Lower bounds from spin-reflection positivity for a C₁₁H₁₁ radical with one square in the extended Hubbard model

The molecule is C₁₁H₁₁, with the SMILES [CH2]C(=C)C=CC1=CC(=C)C1=C. Its 11 carbons, numbered in that order, have one π orbital each, and the 11 bonds are 1–2–3, 4–5–6–7–8–9, 10–11, 2–4, 6–10 and 8–10. The Hamiltonian is H = −t Σ hᵢⱼ + U Σ nᵢ↑nᵢ↓ + V Σ (nᵢ − 1)(nⱼ − 1), where hᵢⱼ = Σσ (c†ᵢσ cⱼσ + h.c.) hops along a bond. Here t = 1, U = 3 and V = 1 on the bonds, so energies are in units of t.

E(M) is the lowest energy of this finite lattice model with 11 π electrons and Sᶻ = M, that is, with total spin at least M. We certify these energies and the spin gap.

Bounds are rounded outwards (lower ones down, upper ones up), unless marked ≈. Differences and percentages come from the printed numbers, and errors marked < are rounded up.

Atoms 1, 3, 4, 6, 8 and 11 form one sublattice, against five in the other, and we start from half the difference, M = 1/2. Exchange particles and holes for the down spins, with a sign on one sublattice. A state becomes a 462×462 matrix W, indexed by the occupations a of six up electrons and b of six down holes. H acts as L(W) = TW + WT + D∘W, where T is the spinless hopping, ∘ multiplies entries, and D(a, b) = ½Σᵢⱼ Vᵢⱼ(aᵢ − bᵢ)(aⱼ − bⱼ) with Vᵢᵢ = 3. Moving one electron from atom 1 to 2 costs D = 3 − 1 = 2. The matrix V has no eigenvalue below 0.63, so the cross term −a·Vb is minus a Gram matrix.

Replacing a Hermitian W by |W| can't raise that term and changes no other, so some lowest state has W₀ ⪰ 0 (Lieb). If W ≻ 0 and L(W) ⪰ eW, then E(1/2) tr(W₀W) = tr(W₀L(W)) ≥ e tr(W₀W). This matrix form of Barta's bound needs only 462×462 factorizations for 213,444 amplitudes. The Hückel levels are ±2.3674, ±1.8478, ±1.1195, ±0.7654, ±0.3773 and 0. W = 1 has L(W) = 2T, so the lowest six give e ≈ 2×(−6.4774) = −12.9548. The best determinant found gives −7.64726 and a converged Lanczos vector −8.44961. Errors below are measured from the latter, as shares of the correlation energy between the two, 0.80235.

The matrix exp(−βT) is a projected spin-density-wave state, and multiplying its entries by exp(−gD), a Jastrow factor, keeps it positive. With tr W² = 1 and δ = 10⁻⁷ added to the diagonal, the largest e and the Rayleigh quotient bracket E(1/2) (a dash is below −100):

β | g = 0 | g = 0.05 | g = 0.1 | g = 0.2 | g = 0.3
0.3 | [−10.3, −5.4] | [−10.5, −5.1] | [−10.7, −4.7] | [−11.0, −4.0] | [−11.3, −3.4]
0.5 | [−9.9, −6.9] | [−9.7, −6.7] | [−9.8, −6.4] | [−10.2, −5.8] | [−10.6, −5.1]
0.7 | [−20, −7.57] | [−10.2, −7.51] | [−9.28, −7.3] | [−9.7, −6.8] | [−10.2, −6.1]
1.5 | [–, −7.64] | [−44, −7.95] | [−19, −8.13] | [−9.30, −8.15] | [−9.8, −7.82]
3 | [–, −7.3] | [−61, −7.78] | [−30, −8.08] | [−14.3, −8.31] | [−11.7, −8.17]
10 | [–, −7.1] | [−92, −7.66] | [−69, −7.98] | [−50, −8.27] | [−53, −8.18]

The best lower bound here, at β = 0.7 and g = 0.1, errs by 103%, and the best upper bound, at β = 3 and g = 0.2, by 17%. The latter state's own lower bound is worse than that of W = 1. Lanczos vectors grown from W = 1 needn't be positive, so δ is tuned for their lower bounds.

steps | least eigenvalue of W | δ | E(1/2) ≥ | error | E(1/2) ≤ | error
4 | −0.03 | 0.1 | −10.38 | 241% | −6.999 | 181%
8 | −0.01 | 0.1 | −9.32 | 108% | −8.194 | 32%
12 | −0.01 | 0.3 | −10.70 | 280% | −8.394 | 6.9%
16 | −0.007 | 0.3 | −11.43 | 371% | −8.4413 | 1.0%
24 | −2×10⁻⁴ | 0.003 | −10.15 | 212% | −8.44942 | 0.024%
32 | −2×10⁻⁵ | 10⁻⁴ | −8.56 | 14% | −8.44961 | <0.002%

After 93 Lanczos steps, W's eigenvalues begin 0.869, 0.241, 0.207, 0.202 and 0.164, and two of the 462 are below 10⁻⁷. With δ = 10⁻⁹ it proves −8.44962 ≤ E(1/2) ≤ −8.44961, in 2.4 s. Other sectors go the same way.

M | size of W | free electrons | E(M) ≥ | E(M) ≤ | E(M) − E(M − 1)
1/2 | 462 | −12.9548 | −8.4497 | −8.4496 | –
3/2 | 330 | −12.2002 | −7.9629 | −7.9628 | [0.4867, 0.4869]
5/2 | 165 | −10.6694 | −6.9903 | −6.9902 | [0.9725, 0.9727]
7/2 | 55 | −8.4304 | −5.4660 | −5.4658 | [1.5242, 1.5245]
9/2 | 11 | −4.7348 | −3.0667 | −3.0666 | [2.3991, 2.3994]
11/2 | 1 | 0.0000 | 0.0000 | 0.0000 | [3.0666, 3.0667]

So the ground state is a doublet, and the lowest state of higher spin is 0.4867 to 0.4869 above it, against 0.7546 for free electrons.